Chiral two-photon Rabi model with a Stark term: fourth level of a sector

A doublet (σz = ±1, σ₊ = σ₋† = |↑⟩⟨↓|) couples to untruncated oscillators a and b. In units of a's quantum,
H = a†a + b†b + 0.5σz − 0.1σz a†a + 0.4(a²σ₊ + a†²σ₋) + 0.4(b†²σ₊ + b²σ₋).
Enclose the fourth-lowest eigenvalue E among the states that H connects to |0,1,↓⟩ (no quanta in a, one in b).

Bounds are rounded outwards (lower ones down, upper ones up). Gaps come from the printed numbers.

a²σ₊ annihilates |0,1,↓⟩, and b†²σ₊ and a†²σ₋ alternately generate |0,1,↓⟩, |0,3,↑⟩, |2,3,↓⟩, |2,5,↑⟩, |4,5,↓⟩, …. In this chain d(n) = ⟨n|H|n⟩ and β(n) = ⟨n−1|H|n⟩², counting sites from 0.
|2j,2j+1,↓⟩: d(2j) = 2j + (2j+1) − 0.5 + 0.1(2j) = 4.2j + 0.5, β(2j) = 0.16(2j)(2j−1).
|2j,2j+3,↑⟩: d(2j+1) = 2j + (2j+3) + 0.5 − 0.1(2j) = 3.8j + 3.5, β(2j+1) = 0.16(2j+3)(2j+2).
Thus d = 0.5, 3.5, 4.7, 7.3, 8.9, 11.1, 13.1, 14.9, … and β = 0, 0.96, 0.32, 3.2, 1.92, 6.72, 4.8, 11.52, ….

For any weight q > 0, a link can lower the energy by at most qψ(n)² + (β/q)ψ(n−1)², by a completed square. So H ≥ diag R, with R(n) = d(n) − q(n) − β(n+1)/q(n+1) and q(0) = 0. For the tail, q(2j) = 0.5(2j) and q(2j+1) = 0.4(2j+3) give
R(2j) = 4.2j + 0.5 − 0.5(2j) − 0.4(2j+2) = 2.4j − 0.3,
R(2j+1) = 3.8j + 3.5 − 0.4(2j+3) − 0.32(2j+1) = 2.36j + 1.98.
Beyond site 10, R(n) ≥ R(11) = 13.78 ≥ x = 6.428, so there the pivots of H − x, eliminated inwards by p(n) = d(n) − x − β(n+1)/p(n+1), are at least q(n). From q(11) = 5.2, rounding down:
p(10): 15.072 − 24.96/5.2 → 10.272
p(9): 12.272 − 14.4/10.272 → 10.87
p(8): 10.872 − 17.6/10.87 → 9.252
p(7): 8.472 − 8.96/9.252 → 7.503
p(6): 6.672 − 11.52/7.503 → 5.136
p(5): 4.672 − 4.8/5.136 → 3.737
p(4): 2.472 − 6.72/3.737 → 0.673
p(3): 0.872 − 1.92/0.673 → −1.981
p(2): −1.728 + 3.2/1.981 → −0.113
p(1): −2.928 + 0.32/0.113 → −0.097
p(0): −5.928 + 0.96/0.097 → 3.968
With three negative pivots, Sylvester's law of inertia allows at most three levels below x, so E ≥ 6.428.

Cutting the chain after site 10 can only raise each level (Ritz). At x = 6.43, rounding up:
p(10): 15.07 → 15.07
p(9): 12.27 − 14.4/15.07 → 11.315
p(8): 10.87 − 17.6/11.315 → 9.315
p(7): 8.47 − 8.96/9.315 → 7.509
p(6): 6.67 − 11.52/7.509 → 5.136
p(5): 4.67 − 4.8/5.136 → 3.736
p(4): 2.47 − 6.72/3.736 → 0.672
p(3): 0.87 − 1.92/0.672 → −1.987
p(2): −1.73 + 3.2/1.987 → −0.119
p(1): −2.93 + 0.32/0.119 → −0.24
p(0): −5.93 + 0.96/0.24 → −1.93
Four are negative, so E < 6.43.

Likewise, with more digits and enough sites to converge, for levels 1 to 5:
level | uncoupled | lower | upper
1 | 0.5 | 0.2017 | 0.2018
2 | 3.5 | 3.2663 | 3.2664
3 | 4.7 | 4.1945 | 4.1946
4 | 7.3 | 6.4289 | 6.4290
5 | 8.9 | 8.4074 | 8.4075
Levels 2 and 3 stay at least 0.928 apart.

Levels 3 to 5 have the mean spacing D ≈ 2.11. Each row is a separate certificate, whose pivots keep more digits than the worked ones.
last site kept | lower (pivots) | upper (chain cut there) | gap/D | time
3 | 4.50 (tail) | 8.23 | 1.8 | 4 ms
4 | 6.01 | 7.34 | 0.63 | 4 ms
6 | 6.32 | 6.48 | 0.076 | 4 ms
8 | 6.4259 | 6.4301 | 0.0020 | 4 ms
11 | 6.4289489 | 6.4289533 | 2.1e-6 | 4 ms
13 | 6.428952010 | 6.428952045 | 1.7e-8 | 5 ms
(tail): set by the least R further out.

The uncertified eigenvector's largest weights are 47% on |4,5,↓⟩, 23% on |4,7,↑⟩ and 14% on |2,3,↓⟩, with ⟨a†a⟩ ≈ 3.59, ⟨b†b⟩ ≈ 5.29 and ⟨σz⟩ ≈ −0.297.